Bounds on the magnetization of the Hubbard model on a chain with triangles and five sites per cell at n = 1

Spin-½ electrons move on an infinite one-dimensional lattice with sites A, B, C, D and E in each cell. Each cell's bonds, with the far end's cell offset in brackets, are of three types:
  α: A–B, A–D, B–D
  β: A–E, B–E, D–E, C–A(1), C–B(1), C–D(1)
  γ: C–E
Each site has four bonds.

  H = −Σ_bonds t T_ij + Σ_sites U d_i,

with T_ij = Σ_σ (c†_iσ c_jσ + h.c.), n_i = n_i↑ + n_i↓ and d_i = n_i↑ n_i↓. Here t = 1 and U = 2. There is n = 1 electron per site. Let m be twice the total Sᶻ per site, and e(m) the lowest energy per site at that m. How large can m be in a ground state, with and without a field term −b m?

Bounds are rounded outwards (lower ones down, upper ones up), and the lines' intercepts down; a tiny safety margin can shift even round values. Percentages come from the printed numbers, and the percentage of saturation is rounded up.

Lower bounds come from Anderson's argument. In a symmetry-averaged state equivalent terms have equal means, so one cell of H − μ Σ n_i − 2bSᶻ has the same mean as any cluster operator h with the same total coefficient for each type of term. That mean is at least the lowest level of h over all particle numbers. The equivalent sites are A ~ B ~ D and C ~ E. The coefficients are optimized on the sites A0 B0 C0 E0, and then on A0 B0 C0 D0 E0 A1 B1 D1, in 6 s a point. Sites are named by position, so B1 is site B of cell 1. Upper bounds are from matrix-product states of bond dimension up to 56. The gap between the two is given relative to the energy 0.947 that the lowest trial state gains over uncorrelated sites, filled at random so as to minimize just the on-site terms. These have energy 0.

At m = 1/5, with sites numbered from 1 as listed, the coefficients on four sites, at μ = 2.34 and b = 0.44, round to
  h = −3 T_12 − 6(T_14 + T_24)/2 − T_34 + 6(d_1 + d_2)/2 + 0.36 d_3 + 3.64 d_4 − 7.02(n_1 + n_2)/2 − 0.3 n_3 − 4.38 n_4 − 2.64(Sᶻ_1 + Sᶻ_2)/2 − 0.74 Sᶻ_3 − 1.02 Sᶻ_4.
With 0, 1, 2, … electrons the lowest levels are about 0.00, −10.46, −18.75, −20.12, −20.331, −20.331, −19.69, −16.55, −13.40. The proved minimum gives e ≥ [−20.3314 + 2.34 × 5 + 0.44]/5 ≥ −1.639. A separate certificate, not shown, has less rounded coefficients, and its own minimum over all particle numbers gives −1.638.

At m = 13/15, the coefficients on four sites, at μ = 0.11 and b = 2.47, round to
  h = −3 T_12 − 6(T_14 + T_24)/2 − T_34 + 6(d_1 + d_2)/2 − 0.34 d_3 + 4.34 d_4 − 0.33(n_1 + n_2)/2 + 0.24 n_3 − 0.46 n_4 − 14.82(Sᶻ_1 + Sᶻ_2)/2 − 1.52 Sᶻ_3 − 8.36 Sᶻ_4.
The levels are about 0.00, −10.18, −12.01, −12.888, −12.900, −12.66, −11.32, −1.78, 8.90. The proved minimum gives e ≥ [−12.9001 + 0.11 × 5 + 2.47 × 13/3]/5 ≥ −0.330.

The table's other lower bounds, including all those on 8 sites, come from separate certificates that are not shown. Unless stated otherwise, what follows uses the better lower bound in each row. Full polarization is m = 1. Each certificate holds at every m, as a line of slope b below e(m).
m | lower bound, 4 sites | lower bound, 8 sites | upper bound | gap | the better bound's line
0 | −1.701 | −1.125 | −0.947 | 19% | −1.125
1/5 | −1.638 | −1.124 | −0.946 | 19% | −1.125 + 0.005m
2/5 | −1.438 | −1.123 | −0.924 | 21% | −1.127 + 0.01m
3/5 | −0.987 | −0.882 | −0.813 | 7.3% | −1.855 + 1.621m
4/5 | −0.494 | −0.473 | −0.444 | 3.1% | −2.365 + 2.364m
13/15 | −0.330 | −0.316 | −0.300 | 1.7% | −2.365 + 2.364m
The fully polarized state is a single product state, with e(1) = 0 exactly.

Without a field, no line may lie above a trial energy at the ground state's m. Here the state with m = 0 reaches −0.947, so m ≤ (−0.947 + 1.855)/1.621 ≤ 0.57. That is 57% of saturation at most. By convexity and spin reversal e(0) is the minimum, so full polarization costs at least 0.000 + 0.947 = 0.947 and at most 0.000 + 1.125 = 1.125 per site. To beat the state with m = 13/15, saturation needs b ≥ (0.000 + 0.300)/(2/15) ≥ 2.250.

In a field, m minimizes e − bm. A line a + sm and a trial value Φ of e − bm then require a + (s − b)m ≤ Φ.
  At b = 0.5 the state with m = 2/5 reaches −1.124, so m ≤ (−1.124 + 1.855)/(1.621 − 0.5) ≤ 0.66.
  At b = 0.9 the state with m = 3/5 reaches −1.353, so m ≥ (−1.353 + 1.125)/(0.005 − 0.9) ≥ 0.25 and m ≤ (−1.353 + 2.365)/(2.364 − 0.9) ≤ 0.70.
  At b = 1.4 the state with m = 3/5 reaches −1.653, so m ≥ (−1.653 + 1.125)/(0.005 − 1.4) ≥ 0.37 and m ≤ (−1.653 + 2.365)/(2.364 − 1.4) ≤ 0.74.
  At b = 1.9 the state with m = 4/5 reaches −1.964, so m ≥ (−1.964 + 1.127)/(0.01 − 1.9) ≥ 0.44 and m ≤ (−1.964 + 2.365)/(2.364 − 1.9) ≤ 0.87.

Convexity also brackets the field that holds a given m between chords (lower limits under 0.01 are left out):
  m = 1/5: b ≤ (−0.813 + 1.124)/0.4 ≤ 0.78
  m = 2/5: b ≤ (−0.813 + 1.123)/0.2 ≤ 1.55
  m = 3/5: b ≥ (−0.882 + 0.924)/0.2 ≥ 0.21 and b ≤ (−0.300 + 0.882)/(4/15) ≤ 2.19
  m = 4/5: b ≥ (−0.473 + 0.813)/0.2 ≥ 1.70 and b ≤ (0.000 + 0.473)/0.2 ≤ 2.37
  m = 13/15: b ≥ (−0.316 + 0.444)/(1/15) ≥ 1.92 and b ≤ (0.000 + 0.316)/(2/15) ≤ 2.37